Matching powers in a factorization for a three-term power-law potential in three dimensions

A particle in three dimensions has H = −∇² + V with V = 4r² + 2r − 1/r (ħ²/2m = 1). E₀ is its lowest energy. Choose the factorization so as to cancel as much of V as possible. Does it give E₀ exactly?

Bounds are rounded outwards (lower ones down, upper ones up). Percentages come from the rounded numbers as printed.

The ground state has no node, so work among radial states. Here ∇²ψ = ψ″ + 2ψ′/r, with weight r².

For real W(r), integrating ‖ψ′ + Wψ‖² by parts gives H = A†A + U, with A = d/dr + W and U = V + div W − W², where div W = W′ + 2W/r (it is enough to treat ψ that vanish near r = 0). As A†A ≥ 0, E₀ ≥ inf U, and a number lies under U if the difference can be written with no negative term. Take W = ar + b, and cancel the coefficients in U of
  r²: 4 − a² = 0, take a = 2
  r: 2 − 2ab = 2 − 4b = 0, so b = 1/2

With W = 2r + 1/2,
  div W = 6 + 1/r and W² = 4r² + 2r + 1/4
  U = 23/4
is constant. A annihilates χ = exp(−∫W), and χ = e^(−r² − r/2) has finite energy. So E₀ = 23/4 exactly.

For comparison: the state ψ = e^(−a²r²/2) has ⟨rⁿ⁺²⟩/⟨rⁿ⟩ = (n + 3)/(2a²) and ⟨r⟩ = 2/(√π·a), and kinetic energy 3a²/2. So ⟨H⟩ = 3a²/2 + 6/a² + 4/(√π·a) − 2a/√π, which has a minimum near a = 1.61, and a = 5/3 gives E₀ ≤ 25/6 + 54/25 + 12/(5√π) − 10/(3√π) < 5.801. That is too high by 1.3% of the kinetic energy (3.94).